A lower bound from an effective Hamiltonian: 6 electrons in 5 orbitals of the anion [CH2-]NC with its C1–N bond stretched to 2.70 Å

The anion C₂H₆N⁻ (SMILES [CH2-]NC, with its heavy atoms numbered from the left), with its C1–N bond stretched from 1.49 to 2.70 Å. Bond lengths in Å: C1–H5 1.14. We keep 6 electrons in 5 localized RHF/cc-pVDZ orbitals, and freeze the other 20. Filled in the mean field: 1 = σ(C1–H5), 2 = p(N), 3 = sp(N). Empty: 4 = p(C1), 5 = σ*(C1–H5).
H = Σ h_pq E_pq + ½ Σ (pq|rs) (E_pq E_rs − δ_qr E_ps), where E_pq = a†_p↑ a_q↑ + a†_p↓ a_q↓. It is defined by these rounded integrals, in millihartree, with h_pq = h_qp and (pq|rs) = (qp|rs) = (rs|pq). Any others are small, and are set to zero.
h11 = −1933, h22 = −2027, h33 = −2417, h44 = −1572, h55 = −1117, h12 = 16, h13 = −13, h14 = −50, h15 = −70, h23 = 10, h24 = −140, h25 = 6, h34 = 140, h35 = −2, h45 = −50
(11|11) = 679, (11|22) = 195, (11|33) = 201, (11|44) = 446, (11|55) = 618, (22|22) = 551, (22|33) = 544, (22|44) = 284, (22|55) = 196, (33|33) = 704, (33|44) = 292, (33|55) = 200, (44|44) = 546, (44|55) = 458, (55|55) = 615
(12|12) = 2, (13|13) = 1, (14|14) = 31, (15|15) = 152, (23|23) = 77, (24|24) = 54, (25|25) = 1, (34|34) = 31, (35|35) = 1, (45|45) = 26
(11|12) = 3, (11|13) = −6, (11|14) = −1, (11|15) = −3, (11|23) = −27, (11|24) = −68, (11|25) = −5, (11|34) = 37, (11|35) = 3, (11|45) = 4, (22|12) = −4, (22|13) = 3, (22|14) = 12, (22|15) = 20, (22|23) = 17, (22|24) = 96, (22|25) = 1, (22|34) = −56, (22|35) = −1, (22|45) = 5, (33|12) = −5, (33|13) = 5, (33|14) = 14, (33|15) = 17, (33|23) = 25, (33|24) = 91, (33|34) = −89, (33|35) = −1, (33|45) = 7, (44|12) = −2, (44|14) = 8, (44|15) = 109, (44|23) = −38, (44|24) = −64, (44|25) = −2, (44|34) = 30, (44|35) = 1, (44|45) = 2, (55|12) = 2, (55|13) = −5, (55|14) = −1, (55|15) = 4, (55|23) = −27, (55|24) = −69, (55|25) = −4, (55|34) = 38, (55|35) = 3, (55|45) = 1
(12|13) = −2, (12|14) = −8, (12|15) = −2, (12|23) = 1, (12|25) = 1, (12|35) = −1, (12|45) = −6, (13|14) = 5, (13|15) = 1, (13|23) = −1, (13|24) = 1, (13|25) = −1, (13|34) = −1, (13|45) = 4, (14|15) = 4, (14|23) = −2, (14|25) = −5, (14|34) = −1, (14|35) = 3, (14|45) = 25, (15|23) = −7, (15|24) = −22, (15|25) = 2, (15|34) = 12, (15|35) = −2, (15|45) = −1, (23|24) = 8, (23|34) = 11, (23|45) = −1, (24|25) = 1, (24|34) = −32, (24|35) = −1, (25|34) = −1, (25|35) = −1, (25|45) = −6, (34|45) = −1, (35|45) = 4

The aim is a lower bound on the lowest singlet level from a small matrix. The search is for the few configurations that have to be treated exactly. The exact low levels and their states were computed first, by diagonalization. No proof relies on them, but they were used to pose the problem, and help to choose where to start, which bounds to try or keep and when to stop. A ket such as |2u2d0⟩ is the normalized, spin-adapted configuration with those occupations n1, n2, …, where u and d are single electrons that raise and lower the running spin by ½ (Condon–Shortley phases, creators in orbital order). Numbers are shown rounded, so 0.00 need not be exactly zero, and bounds are rounded outwards. Any number whose inputs aren't all shown comes from unrounded values, and a list of the lowest or largest may stop within a tie.

Setting up
E₁ ≤ E₂ ≤ … are the levels of H on the 50 singlet configurations of 6 electrons.
Measure energies from ⟨22200|H|22200⟩ = 2h11 + 2h22 + 2h33 + (11|11) + (22|22) + (33|33) + 4(11|22) + 4(11|33) + 4(22|33) − 2(12|12) − 2(13|13) − 2(23|23) = −2·1933 − 2·2027 − 2·2417 + 679 + 551 + 704 + 4·195 + 4·201 + 4·544 − 2·2 − 2 − 2·77 = −7220. The mean field of |22200⟩, F_pq = h_pq + Σ_r n_r [(pq|rr) − ½(pr|rq)], has F11 = −465, F22 = −77, F33 = −301, F44 = 356, F55 = 757, F13 = −9 and F45 = −23, with the rest at most 6 in size.
The lowest diagonal energies:
  |22200⟩ at 0
  ⟨2u2d0|H|2u2d0⟩ = F44 − F22 − (22|44) + 2(24|24) = 356 + 77 − 284 + 2·54 = 257 (p(N) → p(C1))
  ⟨22ud0|H|22ud0⟩ = F44 − F33 − (33|44) + 2(34|34) = 356 + 301 − 292 + 2·31 = 427 (sp(N) → p(C1))
  |u22d0⟩ at 437

Round 1
Gershgorin's theorem, with positive weights w, comes from a square (w_g c_f ± w_f c_g)² in the amplitudes of each two coupled configurations. Outside a chosen model space, it puts H above the diagonal matrix G_f = H_ff − R_f/w_f, with R_f = Σ |H_fg| w_g over the others outside. If the model space has m configurations, then by min-max level m + 1 is at least the lowest row G_f.
Take |22200⟩ as the model space. To reach a target t, start at w = 1 and keep raising each weight to the first whole number above R_f/(H_ff − t).
Take the target t = −30, the best for the fold below of ten that were tried, each raised by bisection as far as limited weights allow. Two rows fall short, needing 851/287 = 3.0 for |2u2d0⟩ and 866/457 = 1.9 for |22ud0⟩. The weights settle at 6 for |2u2d0⟩; 3 for |22ud0⟩ and |20220⟩; 2 for |2u20d⟩, |ud2ud⟩, |uu2dd⟩, |2ud20⟩, |22020⟩ and |u022d⟩; 1 elsewhere. For example:
  |2u2d0⟩: 257 − (227.7·3 to |20220⟩ + 80·2 to |ud2ud⟩ + 833 to 31 others)/6 = −22
Let i and j run over a model space, and on the span of the other configurations let H be at least a diagonal matrix with entries b_f > e. Completing the square in their amplitudes folds them into the effective Hamiltonian M_ij = H_ij − Σ_f H_if H_fj/(b_f − e) (Löwdin's partitioning). As H − e has no more negative eigenvalues than M − e, and M falls as e rises, level k is at least the lesser of e and M's k-th eigenvalue.
Fold into |22200⟩, with b_f = G_f and e = −61. This e is a round value near the best one, which was found numerically. The largest terms:
  |2ud20⟩: coupling 45; H_ff = 1190, b_f − e = 192
  |20220⟩: coupling 54; H_ff = 935, b_f − e = 152
  |uu2dd⟩: coupling −29; H_ff = 1093, b_f − e = 267
  |02202⟩: coupling 152; H_ff = 1570, b_f − e = 1253
Then:
  M11 = 0 − 54²/152 − 152²/1253 − 45²/192 − … = −61.82
So E₁ ≥ −61.9.
A configuration with the coupling v to M's eigenvector costs the bound v²/(b_f − e), against a second-order estimate of v²/(H_ff − e). Moving it into the model space should save about the difference, but moving in a low configuration may instead raise every b_f.
Candidates:
  |2u2d0⟩: H_ff = 257, v = −1.4, cost 0.052, estimate 0.006
  |2ud20⟩: H_ff = 1190, v = 45, cost 11, estimate 1.6
  |20220⟩: H_ff = 935, v = 54, cost 19, estimate 2.9
  |02202⟩: H_ff = 1570, v = 152, cost 18, estimate 14
Moving in each pair, with a new scan of the targets for each:
  |2u2d0⟩ and |2ud20⟩, with t = 240: E₁ ≥ −52.8
  |2u2d0⟩ and |20220⟩, with t = 200: E₁ ≥ −43.7
  |2u2d0⟩ and |02202⟩, with t = 0.4 H_ff − 50: E₁ ≥ −58.7
  |2ud20⟩ and |20220⟩, with t = 120: E₁ ≥ −41.0
  |2ud20⟩ and |02202⟩, with t = 0.3 H_ff − 60: E₁ ≥ −43.0
  |20220⟩ and |02202⟩, with t = 0.3 H_ff − 10: E₁ ≥ −38.2

Round 2
Take |22200⟩, |20220⟩ and |02202⟩ as the model space.
Take the target t = 0.3 H_ff − 10. 10 rows fall short, the worst needing 623/190 = 3.3 for |2u2d0⟩, 854/309 = 2.8 for |22ud0⟩ and 654/458 = 1.4 for |2u20d⟩. The weights settle at 40 for |2u2d0⟩; 34 for |22ud0⟩; 18 for |2ud20⟩; 14 for |ud2ud⟩ and |uu2dd⟩; 12 for |u2dud⟩ and |u2udd⟩; 2 to 11 for 39 more; 1 elsewhere. For example:
  |2u2d0⟩: 257 − (78·18 to |2ud20⟩ + 152·9 to |0u2d2⟩ + 4670 to 30 others)/40 = 71
Fold into |22200⟩, |20220⟩ and |02202⟩, with b_f = 0.3 H_ff − 10 and e = −38.2. The largest terms:
  |22020⟩: couplings 31, 77, 0; H_ff = 1458, b_f − e = 466
  |2u2d0⟩: couplings −1.4, −228, 0; H_ff = 257, b_f − e = 105
  |2ud20⟩: couplings 45, −86, 0; H_ff = 1190, b_f − e = 385
  |u022d⟩: couplings 0, 218, 0; H_ff = 1869, b_f − e = 589
  |00222⟩: couplings 0, 152, 54; H_ff = 2557, b_f − e = 795
Then:
  M11 = 0 − 45²/385 − 31²/372 − 29²/356 − … = −16.2
  M22 = 935 − 228²/105 − 218²/589 − 152²/795 − … = 290.0
  M33 = 1570 − 38²/356 − 54²/795 − 37²/406.5 − … = 1551.2
  M23 = 0 − 152·54/795 − 38·38/356 − 10·10/301.5 + … = −15.0
  M13 = 152 − 29·38/356 − 31·26/372 − 27·10/301.5 + … = 145.5
M's lower triangle:
  |22200⟩: −16.24
  |20220⟩: 51.84, 289.97
  |02202⟩: 145.5, −15.0, 1551.2
Its eigenvalues are −38.2, 298.45 and 1564.7. So E₁ ≥ −38.2.
The eigenvector for E₁ is (0.98, −0.16, −0.09). Candidates:
  |22ud0⟩: H_ff = 427, v = 1.8, cost 0.021, estimate 0.007
  |2u2d0⟩: H_ff = 257, v = 35, cost 12, estimate 4.1
  |2ud20⟩: H_ff = 1190, v = 58.2, cost 8.8, estimate 2.8
  |02220⟩: H_ff = 1145, v = 27.8, cost 2.1, estimate 0.65
Moving in each pair, with a new scan of the targets for each:
  |22ud0⟩ and |2u2d0⟩, with t = 370: E₁ ≥ −32.9
  |22ud0⟩ and |2ud20⟩, with t = 0.4 H_ff: E₁ ≥ −31.5
  |22ud0⟩ and |02220⟩, with t = 0.4 H_ff − 30: E₁ ≥ −34.7
  |2u2d0⟩ and |2ud20⟩, with t = 270: E₁ ≥ −29.6
  |2u2d0⟩ and |02220⟩, with t = 0.5 H_ff − 140: E₁ ≥ −35.7
  |2ud20⟩ and |02220⟩, with t = 0.3 H_ff + 40: E₁ ≥ −31.1

Round 3
Take |22200⟩, |20220⟩, |02202⟩, |2u2d0⟩ and |2ud20⟩ as the model space.
Take the target t = 270. Seven rows fall short, the worst needing 661/157 = 4.2 for |22ud0⟩, 256/167 = 1.5 for |u22d0⟩ and 627/370 = 1.7 for |2u20d⟩. The weights settle at 8 for |22ud0⟩; 3 for |u22d0⟩, |2u20d⟩ and |22u0d⟩; 2 for 11 more; 1 elsewhere. For example:
  |22ud0⟩: 427 − (168·2 to |22020⟩ + 152·2 to |02ud2⟩ + 605 to 28 others)/8 = 271
Fold into |22200⟩, |20220⟩, |02202⟩, |2u2d0⟩ and |2ud20⟩, with b_f = G_f and e = −29.6. The largest terms:
  |22ud0⟩: couplings 0, −11, 0, −26, 167; H_ff = 427, b_f − e = 301
  |22020⟩: couplings 31, 77, 0, −16, −98; H_ff = 1458, b_f − e = 516
  |uud2d⟩: couplings 0, −12, 0, −15, 192; H_ff = 2012.5, b_f − e = 353
  |udu2d⟩: couplings 0, 5, 0, 4.2, −110; H_ff = 1787.5, b_f − e = 448
  |u022d⟩: couplings 0, 218, 0, −39, −13; H_ff = 1869, b_f − e = 549
  |0u2d2⟩: couplings 0, 0, −7.1, 152, 0; H_ff = 1853, b_f − e = 939
Then:
  M11 = 0 − 31²/516 − 27²/448 − 29²/604 − … = −7.5
  M22 = 935 − 218²/549 − 152²/1696 − 77²/516 − … = 816.9
  M33 = 1570 − 38²/604 − 37²/687 − 54²/1696 − … = 1559.2
  M44 = 257 − 152²/939 − 80²/448 − 80²/604 − … = 194.9
  M25 = −86.3 + 77·98/516 + 12·192/353 + 11·167/301 + … = −53.7
M's lower triangle:
  |22200⟩: −7.5
  |20220⟩: 46.9, 816.9
  |02202⟩: 148.0, −7.6, 1559.2
  |2u2d0⟩: 7.2, −204.7, 8.5, 194.9
  |2ud20⟩: 48.8, −53.7, −6.9, −56.6, 926.6
Its eigenvalues are −29.6, 131.1, 865.0, 950.4 and 1573.2. So E₁ ≥ −29.6.

A trial state for E₁
Let ψ be the normalized lowest state in a trial space of selected configurations, with the mean μ (an upper bound), the residual r = (H − μ)ψ and the variance σ² = |r|². Select |22200⟩, |20220⟩, |02202⟩, |2u2d0⟩ and |2ud20⟩. Then μ = −20.79 and σ² = 4650. Here ψ = 0.99|22200⟩ − 0.09|02202⟩ − 0.08|20220⟩ − 0.07|2u2d0⟩ − 0.05|2ud20⟩.
The largest |r| are 31 on |ud2ud⟩, 30 on |22020⟩ and 28 on |uu2dd⟩. Totals above each cut:
  above 30: two configurations, gain 1.6, share 40%
  above 20: four configurations, gain 2.9, share 72%
  above 10: 10 configurations, gain 3.5, share 94%
  above 5: 14 configurations, gain 3.7, share 98%
Here the gains are second-order estimates, and the shares are parts of |r|². Add all above 10, and then any whose new residuals are above it, which takes the trial space from five to 16 configurations. Then μ = −24.35 and σ² = 381.

Result
So E₁ lies in [−29.6, −24.3], a window of 5.3. Diagonalization gives E₁ = −24.78 and E₂ = 152 (computed).